Lattice gas on the layered tetragonal lattice, with a hard core, V₂, V₃, V₄ and V₅

The infinite layered tetragonal lattice consists of the integer points (x, y, z), with metric R² = 2x² + 2y² + 3z². Each site has an occupation n = 0 or 1, and H = Σ V nᵢnⱼ, counting each pair once, with couplings labelled by symmetry class. No two particles may form a pair of class 1.

class | R² | example | pairs per site
1 | 2 | (0,0,0) to (1,0,0) | 2
2 | 3 | (0,0,0) to (0,0,1) | 1
3 | 4 | (0,0,0) to (1,1,0) | 2
4 | 5 | (0,0,0) to (1,0,1) | 4
5 | 7 | (0,0,0) to (1,1,1) | 4

Bound the least energy per site E₀ at each density θ from 0 to close packing, for (V₂, V₃, V₄, V₅) = (5, 2, 3, 1), (12, 13, 9, 6), (12, 6, 8, 7) and (8, 3, 2, 2).

With spatial averages θ = ⟨n⟩ and P = ⟨nᵢnⱼ⟩, the energy per site is E = V₂P₂ + 2V₃P₃ + 4V₄P₄ + 4V₅P₅. An inequality that holds in every state of a small cluster can be averaged over all the cluster's symmetry images. That makes it a linear constraint on these moments in any configuration, periodic or not. Below, a, b, c, … are the values on a cluster's sites, in order, and brackets give the classes of their pairs. Coexisting domains of two structures attain the chord between their points (θ, E). Kanamori's method proves a chord to be E₀ by writing E minus the chord as a sum of nonnegative terms.

For (5, 2, 3, 1), E = 5P₂ + 4P₃ + 12P₄ + 4P₅. A search of periodic cells suggests these structures, with moments (θ, P₂, P₃, P₄, P₅):
I: the empty lattice; (0, 0, 0, 0, 0); E = 0
II: particles only at (0,0,0), with periods (2,0,0), (0,2,0), (1,1,2) (8-site cell, space group I4/mmm); (1/8, 0, 0, 0, 0); E = 0
III: particles only at (0,0,0), with periods (1,1,1), (1,−1,1), (−1,1,1) (4-site cell, space group I4/mmm); (1/4, 0, 0, 0, 1/4); E = 1
IV: particles only at (0,0,0), (0,0,1), (0,0,3), with periods (2,0,0), (0,2,0), (1,1,2) (8-site cell, space group I4/mmm); (3/8, 1/4, 1/4, 0, 1/4); E = 13/4
V: particles only where x + y ≡ 0 mod 2 (2-site cell, space group P4/mmm); (1/2, 1/2, 1/2, 0, 1/2); E = 13/2

Chord I–II is exact, as E = 5P₂ + 4P₃ + 12P₄ + 4P₅ ≥ 0.
On the 8-site cluster a (0,0,0), b (1,0,0), c (0,1,0), d (1,1,0), e (0,0,1), f (1,0,1), g (0,1,1), k (1,1,1) [ab, ac, bd, cd, ef, eg, fk, gk excluded; ae, bf, cg, dk in class 2; ad, bc, ek, fg in 3; af, ag, be, bk, ce, ck, df, dg in 4; ak, bg, cf, de in 5], the integer N = a+b+c+d+e+f+g+k has ⟨N⟩ = 8θ and ⟨N²⟩ = 8θ + 8P₂ + 8P₃ + 16P₄ + 8P₅, so (N−1)(N−2) ≥ 0 gives L₁ = 1 − 8θ + 4P₂ + 4P₃ + 8P₄ + 4P₅ ≥ 0.
Chord II–III is exact, as E − (8θ − 1) = L₁ + P₂ + 4P₄ ≥ 0.
On the rectangle a (0,0,0), b (1,0,0), c (0,0,1), d (1,0,1) [ab, cd excluded; ac, bd in 2; ad, bc in 4], N = a+b+c+d has ⟨N⟩ = 4θ and ⟨N²⟩ = 4θ + 4P₂ + 4P₄, so (N−1)(N−2) ≥ 0 gives L₂ = 1 − 4θ + 2P₂ + 2P₄ ≥ 0.
On the sites of L₁, N = a+b+c+d+e+f+g+k has ⟨N⟩ = 8θ and ⟨N²⟩ = 8θ + 8P₂ + 8P₃ + 16P₄ + 8P₅, so (N−2)(N−3) ≥ 0 gives L₃ = 3 − 16θ + 4P₂ + 4P₃ + 8P₄ + 4P₅ ≥ 0.
Chord III–IV is exact, as E − (18θ − 7/2) = (1/2)L₂ + L₃ + 3P₄ ≥ 0.
On the rectangle a (0,0,0), b (0,1,0), c (1,0,1), d (1,1,1) [ab, cd excluded; ac, bd in 4; ad, bc in 5], N = a+b+c+d has ⟨N⟩ = 4θ and ⟨N²⟩ = 4θ + 4P₄ + 4P₅, so (N−1)(N−2) ≥ 0 gives L₄ = 1 − 4θ + 2P₄ + 2P₅ ≥ 0.
On the square a (0,0,0), b (1,0,0), c (0,1,0), d (1,1,0) [ab, ac, bd, cd excluded; ad, bc in 3], N = a+b+c+d has ⟨N⟩ = 4θ and ⟨N²⟩ = 4θ + 4P₃, so (N−1)(N−2) ≥ 0 gives L₅ = 1 − 4θ + 2P₃ ≥ 0.
Chord IV–V is exact, as E − (26θ − 13/2) = (5/2)L₂ + 2L₄ + 2L₅ + 3P₄ ≥ 0.
On (0,0,0), (1,1,0) [in class 3], L₆ = ⟨a(1−b)⟩ = θ − P₃ ≥ 0.
Also 1/2 − θ = (1/2)L₅ + L₆, so V is close-packed.

So at chemical potential μ the ground state has θ = 1/8 for 0 < μ < 8, θ = 1/4 for 8 < μ < 18 and θ = 3/8 for 18 < μ < 26. A linear program at fixed θ also bounds E₀, starting from the range that the one-site moment leaves each term alone (Fréchet's inequalities). The table gives its bound at the θ of II, III, IV and V as larger clusters are admitted, and the worst gap there, relative to |E| = 13/2 of V.

θ | 1/8 | 1/4 | 3/8 | 1/2 | gap
each term alone (Fréchet) | 0 | 0 | 0 | 0 | 100%
plus L on ≤ 4 sites | 0 | 0 | 13/4 | 13/2 | 15%
plus L on ≤ 8 sites | 0 | 1 | 13/4 | 13/2 | 0

For (12, 13, 9, 6), E = 12P₂ + 26P₃ + 36P₄ + 24P₅. The candidates are:
I: θ = 0, E = 0
II: θ = 1/8, E = 0
VI: particles only at (0,0,0), with periods (0,0,1), (2,0,0), (0,2,0) (4-site cell, space group P4/mmm); (1/4, 1/4, 0, 0, 0); E = 3
VII: particles only at (0,0,0), (0,1,1), (0,0,2), with periods (2,0,0), (0,2,0), (1,1,2) (8-site cell, space group I4/mmm); (3/8, 0, 1/4, 1/4, 0); E = 31/2
VIII: particles only where x + y + z ≡ 0 mod 2 (2-site cell, space group I4/mmm); (1/2, 0, 1/2, 1/2, 0); E = 31

Chord I–II is exact, as E = 12P₂ + 26P₃ + 36P₄ + 24P₅ ≥ 0.
Chord II–VI is exact, as E − (24θ − 3) = 3L₁ + 14P₃ + 12P₄ + 12P₅ ≥ 0.
Chord VI–VII is exact, as E − (100θ − 22) = 3L₃ + 6L₄ + 7L₅ ≥ 0.
Chord VII–VIII is exact, as E − (124θ − 31) = 6L₂ + 12L₄ + 13L₅ ≥ 0.
So θ = 1/8 for 0 < μ < 24, θ = 1/4 for 24 < μ < 100 and θ = 3/8 for 100 < μ < 124. At θ = 1/2 the linear program's bound, with Fréchet's inequalities always kept, drops from 31 to 28 without L₂, 47/2 without L₄ and 21 without L₅. No other single L matters there.

For (12, 6, 8, 7), E = 12P₂ + 12P₃ + 32P₄ + 28P₅. The candidates are:
I: θ = 0, E = 0
II: θ = 1/8, E = 0
IX: particles only where 2x + 2y + z ≡ 0 mod 4 (4-site cell, space group I4/mmm); (1/4, 0, 1/4, 0, 0); E = 3
VII: θ = 3/8, E = 11
VIII: θ = 1/2, E = 22

Chord I–II is exact, as E = 12P₂ + 12P₃ + 32P₄ + 28P₅ ≥ 0.
Chord II–IX is exact, as E − (24θ − 3) = 3L₁ + 8P₄ + 16P₅ ≥ 0.
Chord IX–VII is exact, as E − (64θ − 13) = 3L₃ + 4L₄ + 8P₅ ≥ 0.
Chord VII–VIII is exact, as E − (88θ − 22) = 6L₂ + 10L₄ + 6L₅ + 8P₅ ≥ 0.
So θ = 1/8 for 0 < μ < 24, θ = 1/4 for 24 < μ < 64 and θ = 3/8 for 64 < μ < 88. At θ = 1/2 the linear program's bound drops from 22 to 21 without L₂, 16 without L₄ and 19 without L₅. No other single L matters there.

For (8, 3, 2, 2), E = 8P₂ + 6P₃ + 8P₄ + 8P₅. The candidates are:
I: θ = 0, E = 0
II: θ = 1/8, E = 0
X: particles only at (0,0,0), with periods (1,0,1), (1,0,−1), (0,2,0) (4-site cell, space group Cmmm); (1/4, 0, 0, 1/8, 0); E = 1
VII: θ = 3/8, E = 7/2
VIII: θ = 1/2, E = 7

Chord I–II is exact, as E = 8P₂ + 6P₃ + 8P₄ + 8P₅ ≥ 0.
Chord II–X is exact, as E − (8θ − 1) = L₁ + 4P₂ + 2P₃ + 4P₅ ≥ 0.
Chord X–VII is exact, as E − (20θ − 4) = L₃ + L₅ + 4P₂ + 4P₅ ≥ 0.
Chord VII–VIII is exact, as E − (28θ − 7) = 4L₂ + 3L₅ + 8P₅ ≥ 0.
So θ = 1/8 for 0 < μ < 8, θ = 1/4 for 8 < μ < 20 and θ = 3/8 for 20 < μ < 28. At θ = 1/2 the linear program's bound drops from 7 to 11/2 without L₅. No other single L matters there.

The searches whose results were kept took 0.07 s, with candidate clusters and inequalities already listed.